At which order in the interaction does each density-matrix bound fail? Maleic anhydride (C₄H₂O₃), (8e, 7o)

The model geometry is planar C2v, with these bond lengths in Å: C1–O1, C4–O2 1.19; C1–C2, C3–C4 1.49; C1–O3, C4–O3 1.37; C2–C3 1.33; C2–H1, C3–H2 1.07. Angles: O3–C1–C2 107°, O1–C1–C2 130°, H1–C2–C1 122°. H is the Coulomb Hamiltonian of 8 electrons in the 7 active orbitals of a ¹A₁ CASSCF/6-31G solution, with 21 inner orbitals (12 a₁, 9 b₂) kept full. The orbitals listed are the canonical Hartree–Fock orbitals of this H. This finite model is defined by its integrals in double precision, and its lower bounds say nothing about the continuum.

Orbitals (C2v labels; main atomic weights):
1 (b₁): π(C4–O3, C1–O3); O3 2p 44%, C1/C4 2p 35%
2 (a₂): π(C1–O1, C4–O2); O1/O2 2p 59%, C1/C4 2p 40%
3 (b₁): nonbonding π; O3 2p 45%, O1/O2 2p 27%
4 (b₁): π(C2–C3); C2/C3 2p 66%, O1/O2 2p 32%
5 (a₂): mixed π; C2/C3 2p 56%, O1/O2 2p 24%
6 (b₁): π*(C–O); C1/C4 2p 57%, O1/O2 2p 26%
7 (a₂): π*(C–O, C–C); C2/C3 2p 43%, C1/C4 2p 39%

The determinant Φ with occupations |2222000⟩ lies at −377.0247 hartree. E is H's lowest singlet eigenvalue, in millihartree (mEh) from there, and −E will be called the correlation energy. Now let F be Φ's Fock operator and H(λ) = F + λ(H − F), with integrals again in double precision. E(λ) is its lowest singlet eigenvalue minus ⟨Φ|H(λ)|Φ⟩. How do the lower bounds on E(λ)/λ² depend on λ?

Energy bounds are rounded outwards (lower ones down, upper ones up). The gaps and percentages that follow come from the printed numbers.

⟨H⟩ is linear in the one- and two-electron density matrices (the moments), so its minimum under conditions that every state obeys is a lower bound, here certified in interval arithmetic. The minimizing moments are called the optimum. With annihilators a, occupations n = a†a and their total N, ⟨B†B⟩ ≥ 0 for any linear combination B of monomials aa (D), a†a† (Q) or a†a (G). For aaa (T1) or a†aa (T2), the three-electron terms cancel in ⟨B†B + BB†⟩ ≥ 0. The moments are spin-invariant, and obey the sum rules ⟨X(N − 8)⟩ = ⟨XS_z⟩ = 0 for X = 1 or a†a.

The orbital energies are −718, −587, −506, −446, 60, 292, 304 mEh. As λ → 0, E/λ² tends to the MP2 energy. In it, moving electrons i,j → a,b gives −c(x² + y² − xy)/Δ, with the repulsion integrals x = (i,a|j,b) and y = (i,b|j,a), the rise Δ in orbital energies, and c = 1, 2 or 4 orderings of the indices. The largest terms are:
4,4 → 5,5: (4,5|4,5) = 86, so −86²/1012 = −7.3
3,4 → 5,7: (3,5|4,7) = 46 and (3,7|4,5) = 49, so −4×(46² + 49² − 46×49)/1316 = −6.9
2,4 → 5,6: (2,5|4,6) = 44 and (2,6|4,5) = 29, so −4×(44² + 29² − 44×29)/1385 = −4.3
2,3 → 5,6: (2,5|3,6) = −37 and (2,6|3,5) = −36, so −4×(37² + 36² − 37×36)/1445 = −3.7
2,3 → 6,7: (2,6|3,7) = 31 and (2,7|3,6) = 42, so −4×(31² + 42² − 31×42)/1689 = −3.4
2,2 → 6,6: (2,6|2,6) = 74, so −74²/1758 = −3.1
2,4 → 6,7: (2,6|4,7) = −36 and (2,7|4,6) = −33, so −4×(36² + 33² − 36×33)/1629 = −2.9
From unrounded integrals, all terms add up to −59.89 (uncertified).

Bounds on E/λ², from above by the numerically exact full-CI state Ψ, with each gap as a share of that correlation energy. Pauli caps each spin orbital at one electron, and – was not solved. At λ = 2, the lowest state is no longer one that resembles Φ.
λ | weight of Φ | upper | D+Pauli | DQ | DG | DQG | DQG+T1 | DQG+T1+T2
1/32 | 0.99996 | −60.719 | −78364 (128960%) | −145.3 (139%) | −66.07 (8.8%) | −63.90 (5.2%) | −61.366 (1.1%) | –
1/16 | 0.99983 | −61.566 | −39217 (63599%) | −145.1 (136%) | −66.98 (8.8%) | −64.77 (5.2%) | −62.211 (1.0%) | –
1/8 | 0.9993 | −63.3364 | −19642 (30912%) | −144.8 (129%) | −68.88 (8.8%) | −66.61 (5.2%) | −63.980 (1.0%) | −63.3368 (0.00063%)
1/4 | 0.9967 | −67.2002 | −9853 (14562%) | −144.9 (116%) | −73.09 (8.8%) | −70.62 (5.1%) | −67.865 (0.99%) | −67.2017 (0.0022%)
1/2 | 0.9828 | −76.5121 | −4957 (6379%) | −146.4 (91%) | −83.56 (9.2%) | −80.38 (5.1%) | −77.334 (1.1%) | −76.5210 (0.012%)
1 | 0.876 | −104.7921 | −2513 (2298%) | −247.1 (136%) | −117.93 (13%) | −110.44 (5.4%) | −106.288 (1.4%) | −104.8826 (0.086%)
2 | 0.004 | −233.4158 | −1627 (597%) | −678 (190%) | −268.9 (15%) | −236.24 (1.2%) | −234.234 (0.35%) | −233.5686 (0.065%)
−1/2 | 0.9929 | −49.2534 | −6292 (12675%) | −178.1 (262%) | −54.03 (9.7%) | −52.15 (5.9%) | −50.027 (1.6%) | −49.2596 (0.013%)
−1 | 0.980 | −41.9313 | −3624 (8543%) | −375 (794%) | −46.54 (11%) | −44.93 (7.2%) | −42.950 (2.4%) | −41.9577 (0.063%)
seconds at λ = 1 | – | – | 0.04 | 0.07 | 0.1 | 0.1 | 0.3 | 1.9

If a gap in E goes as λᵖ, then doubling λ multiplies the gap in E/λ² by 2ᵖ⁻².
conditions | λ | p
D+Pauli | 1/32 to 1/16 | 2 + log₂(39155.434/78303.281) = 1.0
DQ | 1/32 to 1/16 | 2 + log₂(83.534/84.581) = 2.0
DG | 1/32 to 1/16 | 2 + log₂(5.414/5.351) = 2.0
DQG | 1/32 to 1/16 | 2 + log₂(3.204/3.181) = 2.0
DQG+T1 | 1/32 to 1/16 | 2 + log₂(0.645/0.647) = 2.0
DQG+T1+T2 | 1/2 to 1 | 2 + log₂(0.0905/0.0089) = 5.3
To judge by these couplings: D+Pauli fails already at first order; DQ, DG, DQG and DQG+T1 get the second-order (MP2) term wrong; DQG+T1+T2 has an error that falls much faster than λ².

An eigenvalue is the least value of a condition's mean square over B with coefficients of norm 1. These are uncertified, like the moments below (– if above −10⁻⁵).
λ | 1/8 | 1/4 | 1/2 | 1 | 2 | −1/2 | −1
G at the DQ optimum | −0.0039 | −0.015 | −0.058 | −1.6 | −2.0 | −0.077 | −1.2
T1 at the DQG optimum | −0.00008 | −0.00032 | −0.0015 | −0.010 | −0.086 | −0.00074 | −0.0025
T2 at the DQG optimum | −0.00014 | −0.00060 | −0.0028 | −0.016 | −0.13 | −0.0015 | −0.0047

At λ = 1/4, the DQ optimum violates G, for example on orbitals 5 [mixed π] and 7 [π*(C–O, C–C)]. Take B₁ = a†₇↑a₅↓ and B₂ = a†₅↑a₇↓.
rounded mean of | Ψ | DQ
B₁†B₁ = n₅↓(1−n₇↑) = n₅↓ − n₅↓n₇↑ | 0.0012 | 0.0001
B₂†B₂ = (1−n₅↑)n₇↓ = n₇↓ − n₅↑n₇↓ | 0.0004 | −0.0003
B₁†B₂ = a†₅↓a₇↑a†₅↑a₇↓ = −a†₅↑a†₅↓a₇↓a₇↑ | −0.0005 | −0.0016
The last column's −0.0003 for B₂ is already impossible, and the cross term makes it worse. For B = B₁ + B₂, ⟨B†B⟩ = 0.0001 − 0.0003 − 2×0.0016 = −0.0034, against 0.0006 in Ψ.

At λ = 1/4, the DQG optimum violates T1, for example on orbitals 3 [nonbonding π], 4 [π(C2–C3)], 5 [mixed π], 6 [π*(C–O)] and 7 [π*(C–O, C–C)]. Take B₁ = a₇↑a₆↑a₄↑ and B₂ = a₆↑a₅↑a₃↑ (braces are anticommutators).
rounded mean of | Ψ | DQG
{B₁†, B₁} = n₄↑n₆↑n₇↑ + (1−n₄↑)(1−n₆↑)(1−n₇↑) = 1 − n₄↑ − n₆↑ − n₇↑ + n₄↑n₆↑ + n₄↑n₇↑ + n₆↑n₇↑ | 0.00080 | 0.00093
{B₂†, B₂} = n₃↑n₅↑n₆↑ + (1−n₃↑)(1−n₅↑)(1−n₆↑) | 0.00019 | 0.00007
{B₁†, B₂} = −[n₆↑ + (1−n₆↑)]a†₄↑a†₇↑a₅↑a₃↑ = −a†₄↑a†₇↑a₅↑a₃↑ | 0.00036 | 0.00040
In the last column the cross term's size exceeds the Cauchy–Schwarz limit √(0.00093×0.00007) = 0.00026. For B = B₁ − 2B₂, ⟨B†B + BB†⟩ = 0.00093 + 4×0.00007 − 4×0.00040 = −0.00039, against 0.00012 in Ψ.

At λ = 1/4, the DQG optimum violates T2, for example on orbitals 5 [mixed π], 6 [π*(C–O)] and 7 [π*(C–O, C–C)]. Take B₁ = a†₅↓a₇↑a₆↑ and B₂ = a†₇↓a₆↑a₅↑.
rounded mean of | Ψ | DQG
{B₁†, B₁} = (1−n₅↓)n₆↑n₇↑ + n₅↓(1−n₆↑)(1−n₇↑) = n₅↓ − n₅↓n₆↑ − n₅↓n₇↑ + n₆↑n₇↑ | 0.00093 | 0.00117
{B₂†, B₂} = n₅↑n₆↑(1−n₇↓) + (1−n₅↑)(1−n₆↑)n₇↓ | 0.00026 | 0.00003
{B₁†, B₂} = [n₆↑ + (1−n₆↑)]a†₇↑a†₇↓a₅↓a₅↑ = a†₇↑a†₇↓a₅↓a₅↑ | 0.00045 | 0.00048
In the last column the cross term's size exceeds the Cauchy–Schwarz limit √(0.00117×0.00003) = 0.00019. For B = B₁ − 2B₂, ⟨B†B + BB†⟩ = 0.00117 + 4×0.00003 − 4×0.00048 = −0.00063, against 0.00017 in Ψ.

At λ = 2, the DQ optimum violates G, for example on orbitals 6 [π*(C–O)] and 7 [π*(C–O, C–C)]. Take B₁ = a†₇↓a₆↓ and B₂ = a†₆↑a₇↑.
rounded mean of | Ψ | DQ
B₁†B₁ = n₆↓(1−n₇↓) = n₆↓ − n₆↓n₇↓ | 0.314 | 0.005
B₂†B₂ = (1−n₆↑)n₇↑ = n₇↑ − n₆↑n₇↑ | 0.230 | −0.004
B₁†B₂ = a†₆↓a₇↓a†₆↑a₇↑ = a†₆↑a†₆↓a₇↓a₇↑ | −0.048 | −0.376
The last column's −0.004 for B₂ is already impossible, and the cross term makes it worse. For B = B₁ + B₂, ⟨B†B⟩ = 0.005 − 0.004 − 2×0.376 = −0.751, against 0.448 in Ψ.

At λ = −1, the DG optimum violates Q, for example on orbitals 1 [π(C4–O3, C1–O3)], 3 [nonbonding π] and 6 [π*(C–O)]. Take B₁ = a†₃↑a†₆↑ and B₂ = a†₁↑a†₆↑.
rounded mean of | Ψ | DG
B₁†B₁ = (1−n₃↑)(1−n₆↑) = 1 − n₃↑ − n₆↑ + n₃↑n₆↑ | 0.0027 | 0.0003
B₂†B₂ = (1−n₁↑)(1−n₆↑) = 1 − n₁↑ − n₆↑ + n₁↑n₆↑ | 0.0013 | −0.0003
B₁†B₂ = −(1 − n₆↑)a†₁↑a₃↑ | 0.0015 | 0.0013
The last column's −0.0003 for B₂ is already impossible, and the cross term makes it worse. For B = B₁ − B₂, ⟨B†B⟩ = 0.0003 − 0.0003 − 2×0.0013 = −0.0026, against 0.0010 in Ψ.

The DQ gap is 11 times the DG gap with repulsion (λ = 1), and 72 times it with attraction (λ = −1).